Bound states of a waveguide dead end with one lead

· · · A ·
· · · B C
· · D E ·
F G H · ·
↓ · · · ·

A to H are unit squares. The arrow continues its row or column to infinity. With hard walls, bound the eigenvalues λₙ of −∇² below the continuum.

Bounds are rounded outwards (lower ones down, upper ones up). Gaps and binding energies come from the printed numbers.

The lead is 1 wide, so the continuum's edge is π² = 9.869604. Hersch's method gives each shared border its own number p, and adds p∫ψ² over that border to the energy on one side and −p∫ψ² on the other, which changes nothing in total. Each piece then separates into intervals with these Robin coefficients at their ends (∞ at walls), and λ₁ is at least the lowest piece's level. The table gives each interval's two coefficients and its ground state, with rounded constants and coordinates measured within the piece, and adds up the exact levels, each rounded down.

piece | x ends: ground state | y ends: ground state | level ≥
A | (∞, ∞): sin(πx) | (−2, ∞): sinh(1.92(1−y)) | 9.86 − 3.67 = 6.19
B | (∞, 2): sin(2.29x) | (−0.4, 2): sin(0.718(1−y) + 0.34) | 5.23 + 0.51 = 5.74
C | (−2, ∞): sinh(1.92(1−x)) | (∞, ∞): sin(πy) | −3.67 + 9.86 = 6.19
D | (∞, −0.1): sin(1.50x) | (0.7, ∞): sin(1.92(1−y)) | 2.26 + 3.68 = 5.94
E | (0.1, ∞): sin(1.63(1−x)) | (∞, 0.4): sin(1.79y) | 2.66 + 3.20 = 5.86
F | (∞, −0.8): sin(0.759x) | (1.99, ∞): sin(2.29(1−y)) | 0.57 + 5.22 = 5.79
G | (0.8, −1.9): cosh(1.93x + 0.44) | (∞, ∞): sin(πy) | −3.74 + 9.86 = 6.12
H | (1.9, ∞): sin(2.27(1−x)) | (∞, −0.7): sin(0.921y) | 5.14 + 0.84 = 5.98

The lead at F, with p = −1.99, has π² − 1.99² ≥ 5.90. So λ₁ ≥ 5.74.

Cutting off a lead 1.5 widths down with a Robin wall of coefficient κ leaves a tail that costs at least its threshold minus κ². So λₙ is at least the smaller of that and the cut region's n-th level, which finite elements bound by Lehmann–Goerisch. The same functions, with tails that decay at the rate κ, give upper bounds. Binding is the edge minus the upper bound.

n | κ | lower | upper | binding/edge | gap/binding
1 | 1.523 | 7.54678 | 7.54714 | 23.5% | 0.016%
2 | 1.101 | 8.65535 | 8.65594 | 12.3% | 0.049%
3 | 0.6982 | 9.38164 | 9.38185 | 4.94% | 0.043%

Neumann cuts at the arrows' tails leave level 4 at or above 11.26, so exactly three levels lie below the edge. The maps give the trial probabilities in percent (uncertified), with the sign of ψ, or ± where both signs matter.

n = 1, with under 1% in the lead:
 ·  ·  ·  4  ·
 ·  ·  · 42  7
 ·  · 15 25  ·
<1  1  6  ·  ·

n = 2, with 4% in the lead:
  ·   ·   ·  −3   ·
  ·   ·   · −17  −4
  ·   · +18  ±2   ·
 +9 +16 +27   ·   ·

n = 3, with 30% in the lead:
  ·   ·   ·  +1   ·
  ·   ·   ·  +5  +1
  ·   · −10  −3   ·
+37  +9  −4   ·   ·